Relaxation rate of a birth–death process with stimulated and spontaneous emission

A count n = 0, 1, 2, … rises by one at rate b(n) = 6(n + 1) (stimulated and spontaneous emission) and falls by one at rate d(n) = n + 0.1n(n − 1)(n − 2) (decay + three-body loss). Bound the generator's gap Δ, with no cut-off on n.

Bounds are rounded outwards (lower ones down, upper ones up), and the constant B in Hardy's inequality is rounded up. Percentages come from the printed bounds.

For any observable f, the differences f(n+1) − f(n) decay under a tridiagonal matrix whose row n is −d(n), a(n) = b(n) + d(n+1), −b(n+1). Constants drop out, so its lowest level is Δ. A positive trial vector with successive ratios v(n) gives Chen's Barta-type bound Δ ≥ inf κ(n), κ = a(n) − d(n)/v(n−1) − b(n+1)v(n).
With v = 1, κ = 0.3n² − 0.3n − 5, and runs −5, −5, −4.4, −3.2, −1.4, 1, …. Its least value is at n = 0, and gives no bound.

From π(n+1)/π(n) = b(n)/d(n+1), the equilibrium π runs 0.000030, 0.00018, 0.0011, 0.0055, 0.020, 0.056, 0.112, 0.167, 0.193, 0.176, 0.129, 0.077, 0.039, 0.016, 0.0059, …, with median 8. Hardy's inequality gives Δ ≥ 1/(4B), where B is the largest product of a tail's probability and the resistance Σ1/(πb) between it and the median. From the unrounded π, the largest on each side are 0.0000303 × 6015 for n ≤ 0 and 0.269 × 0.191 for n ≥ 10. So Δ ≥ 1/(4 × 0.183) ≥ 1.36.

To force κ ≥ x, take p(n) = b(n+1)v(n) from the pivots p(n) = a(n) − x − b(n)d(n)/p(n−1):
n | b | d | a | p at x = 4.9, rounded down | at 5, up
0 | 6 | 0 | 7 | 2.1 | 2
1 | 12 | 1 | 14 | 3.38 | 3
2 | 18 | 2 | 21.6 | 6.04 | 4.6
3 | 24 | 3.6 | 30.4 | 11.1 | 6.62
4 | 30 | 6.4 | 41 | 18.8 | 7
5 | 36 | 11 | 54 | 28 | −7.57
6 | 42 | 18 | 70 | 38.1 | –
7 | 48 | 28 | 89.6 | 49.4 | –
8 | 54 | 41.6 | 113.4 | 63 | –
9 | 60 | 59.4 | 142 | – | –
As p(8) ≥ b(9), continue with v = 1. Then κ(9 + j) − 4.9 ≥ 0.3j² + 5.1j + 11.7 ≥ 0, so Δ ≥ 4.9. The pivot −7.57 shows that a finite block has a level at or below 5, so Δ ≤ 5.

The same two tests, with x optimized:
pivots kept | tail v | Δ ≥ | Δ ≤ | width over the best upper bound | seconds
2 | 1 | none | 5.58 | – | 0.04
4 | 1 | none | 5.063 | – | 0.04
6 | 1 | 0.132 | 4.997 | 98% | 0.04
9 | 1 | 4.939 | 4.9757 | 0.74% | 0.04
11 | 1 | 4.9682 | 4.9716 | 0.068% | 0.04
13 | 1 | 4.96994 | 4.97031 | 0.0074% | 0.04
15 | 1 | 4.97006 | 4.97010 | <0.001% | 0.04

So 4.97006 ≤ Δ ≤ 4.97010, a width of under 0.001% of the upper bound. Hardy reaches 27% of that bound. The test function n has ⟨b⟩/Var n ≈ 55.7/4.31, about 2.60 times that bound (uncertified).